Random springs in a harmonic simple orthorhombic lattice: the zero-point energy

Atoms of mass 1 on the infinite simple orthorhombic lattice have one displacement x each. A site has 2 a-axis bonds, 2 b-axis bonds and 2 c-axis bonds. A bond costs ½K(x_i − x_j)², with K = 2 (a-axis), 1 (b-axis) and 1 (c-axis). Independently, with probability 3/4, each bond has its stiffness multiplied by 4.
Bound the quantum ground-state energy per atom, e, with ħ = 1.

Bounds and ranges, including those in percent, are rounded outwards (lower ends down, upper ends up). Gaps and other percentages come from the printed bounds.

Let ξ = 1 or 4 be the factor on a bond's stiffness, so that ξ_k = ⟨ξᵏ⟩ = 13/4, 49/4, 193/4, 769/4, 3073/4. With D the force-constant matrix in mass-weighted coordinates, e = ½ tr √D per atom. This is 1.37394 to 1.37400 if every ξ = 1, and 2.74788 to 2.74800 if every ξ = 4. It is jointly concave in the ξ's and, as a trace norm, jointly convex in their square roots. By Jensen's inequality, the uniform crystal with ξ = 13/4 gives e ≤ 2.4771, and that with ξ = 49/16 = ⟨√ξ⟩² gives e ≥ 2.4043. The latter is also the energy of two pure domains, up to rounding.

At most μ₀ = 1 mode per atom can have ω > 0. The moments μ_k = tr Dᵏ per atom are sums over closed walks on the springs. Staying on one has the weight K(1/m_i + 1/m_j), and stepping to another at the same atom ±K/m. Using one bond j times brings a factor ξ_j:
μ₁ = 8ξ₁ = 26
μ₂ = 24ξ₂ + 52ξ₁² = 3373/4
μ₃ = 80ξ₃ + 456ξ₁ξ₂ + 264ξ₁³ = 248617/8
μ₄ = 288ξ₄ + 1984ξ₁ξ₃ + 972ξ₂² + 4728ξ₁²ξ₂ + 1056ξ₁⁴ = 4967671/4
μ₅ = 1088ξ₅ + 8800ξ₁ξ₄ + 8600ξ₂ξ₃ + 25720ξ₁²ξ₃ + 25120ξ₁ξ₂² + 33600ξ₁³ξ₂ + 4240ξ₁⁵ = 3356367629/64

Now 2e sums ω over the modes, and μ_k sums ω²ᵏ. By Hölder's inequality, e ≤ ½√(μ₀μ₁) ≤ 2.5496 and e ≥ ½√(μ₁³/μ₂) ≥ 2.2827. Polynomials that are nonnegative for ω ≥ 0 and have no odd power beyond ω, summed over the modes, do better:
(ω − 4)²(ω − 6)²(ω² + 20ω + 124) = ω⁶ − 128ω⁴ + 9328ω² − 48000ω + 71424 ≥ 0, so 96000e ≤ 71424μ₀ + 9328μ₁ − 128μ₂ + μ₃, or e ≤ 2.4698.
ω(ω − 5)²(ω − 7)²(179ω³ + 4296ω² + 37081ω + 120960) = 179ω⁸ − 27717ω⁶ + 1642929ω⁴ − 56182175ω² + 148176000ω ≥ 0, so 296352000e ≥ 56182175μ₁ − 1642929μ₂ + 27717μ₃ − 179μ₄, or e ≥ 2.4106.

Such polynomials with n double roots need the moments up to μ_2n, and the best roots are Gauss nodes. The moments are exact, from an expansion in the fluctuations of ξ with the listed number of terms.
n | μ_2n/μ_(2n−1) | terms | e ≥ | e ≤ | gap/upper bound | seconds from n − 1 to n
2 | 40.0 | 262 | 2.420 | 2.469 | 2.0% | 0.005
3 | 43.9 | 3290 | 2.4457 | 2.4604 | 0.60% | 0.02
4 | 46.4 | 39965 | 2.4524 | 2.4585 | 0.25% | 0.2
5 | 48.1 | 477243 | 2.45489 | 2.45778 | 0.12% | 4
In all, 2.45489 ≤ e ≤ 2.45778.

The random mixture lies 2.0% to 2.3% above two pure domains. At other probabilities, with n = 4:
probability | μ₁ | μ₂ | e ≥ | e ≤ | excess over domains
0.1 | 10.4 | 147.88 | 1.5343 | 1.5420 | 1.5% to 2.1%
0.25 | 14 | 273.25 | 1.7699 | 1.7781 | 3.0% to 3.6%
0.5 | 20 | 529 | 2.1298 | 2.1371 | 3.3% to 3.7%
0.9 | 29.6 | 1059.88 | 2.6306 | 2.6361 | 0.7% to 1.0%